Delsarte–Yudin bounds for 48 axes on ℝP⁷ with the logarithmic repulsion −ln r

N = 48 undirected axes in ℝ⁸ act as classical particles. Two at an angle θ have the distance r = sin θ. The energy E sums −ln r over all 1128 pairs, and E₀ is its minimum.

Bounds are rounded outwards (lower ones down, upper ones up). Gaps come from the printed bounds, and shares of the gap are rounded so that they add up.

With t = cos²θ, a pair has f(t) = −½ ln(1 − t). The zonal polynomials of ℝP⁷ are P₁ = (8t − 1)/7, P₂ = (40t² − 20t + 1)/21, P₃ = (896t³ − 840t² + 180t − 5)/231, P₄ = (3840t⁴ − 5376t³ + 2240t² − 280t + 5)/429, … By the addition theorem, each structure factor S_k = 1 + (1/24) Σ_pairs P_k(t) is a sum of squares. For h = Σ c_k P_k,
E = 1152 c₀ − 24 h(1) + Σ_pairs (f − h) + 24 Σ_(k≥1) c_k S_k,
so E₀ ≥ 1152 c₀ − 24 h(1) if h ≤ f and c₁, c₂, … ≥ 0.

Where should h touch f? The uniform moments are ⟨t^j⟩ = 1/8, 3/80, 1/64, … If S₁ to S_m vanished, a particle's 47 partners would have Σ t^j = 48⟨t^j⟩ − 1 = 5, 4/5, −1/4, … up to j = m. Rule m, the Gauss or Radau quadrature for these sums, puts w partners at each root t of a polynomial. As f's derivatives are nonnegative, its Hermite interpolant there is an h ≤ f. Each has c_k ≥ 0, and proves E₀ ≥ 24 Σ w f. The last column is the rule's own 1 + Σ w P_(m+1)(t), which no real configuration can make negative. All entries are calculated from the unrounded t and w.
m | polynomial | t (w) | f(t) | lower bound | S_(m+1)
1 | 47t − 5 | 0.106 (47) | 0.05624 | 63.43 | −0.51
2 | t(25t − 4) | 0 (15.75), 4/25 (31.25) | 0, 0.08718 | 65.3825 | 1.5
At m = 3, 20t² + 25t − 3 has a root outside (0, 1). Rule 2 has S₄ = 1.0, S₅ = 0.74, S₆ = 1.3, S₇ = 0.85, S₈ = 1.0, and nothing negative up to k = 14, so by duality those degrees add nothing.

For an explicit h of degree 2, round the nodes to 0, 0.15, 0.15 (doubled where h is tangent). Calculated unrounded and shown to 7 decimals, f's divided differences are
order 0: 0, 0.0812595, 0.0812595
order 1: 0.5417298, 0.5882353
order 2: 0.3100369
h = 0.5417298t + 0.3100369t(t − 0.15)
= 0.4952242t + 0.3100369t²
= 0.0735294 + 0.5689623 P₁ + 0.1627694 P₂.
Here f − h = t(t − 0.15)² f⁽³⁾(ξ)/6 ≥ 0, h(1) = 0.8052611 and E₀ ≥ 65.379.

The best of 1000 numerical descents has, numerically, the same distances around every particle, with t from 0 to 0.250. Its verified energy gives 65.3825 ≤ E₀ ≤ 65.4508. Random positions average 86.27, so the correlation energy (the amount that the upper bound saves) is 20.82. Relative to the correlation energy, the gap is 9.7% at degree 1 and 0.33% at 2.

Of the remaining gap of 0.0683, Σ (f − h) supplies 97.5% (all shares are uncertified, and from unrounded values). Here the trial's pairs are assigned to the relaxed optimum's nearest shell in t:
r | partners, relaxed | partners, trial | share of gap
0.917 | 31.3 | 29 | 62.8%
1.000 | 15.8 | 18 | 34.7%
The S_k supply 2.5%. Forbidding P_k at degree 2 adds the last column to the relative gap. A 0 means zero within the solvers' tolerance.
k | c_k | relaxed S_k | trial S_k | share of gap | loss
1 | 0.570 | 0 | 0 | 0% | 314%
2 | 0.165 | 0 | 0.00043 | 2.5% | 9.3%

No slack term can exceed the gap, so a ground state has every r ≥ 0.59 (by interval bounds on the last f − h; the trial's least is 0.866) and S₁ ≤ 0.0683/(24c₁) ≤ 0.0050.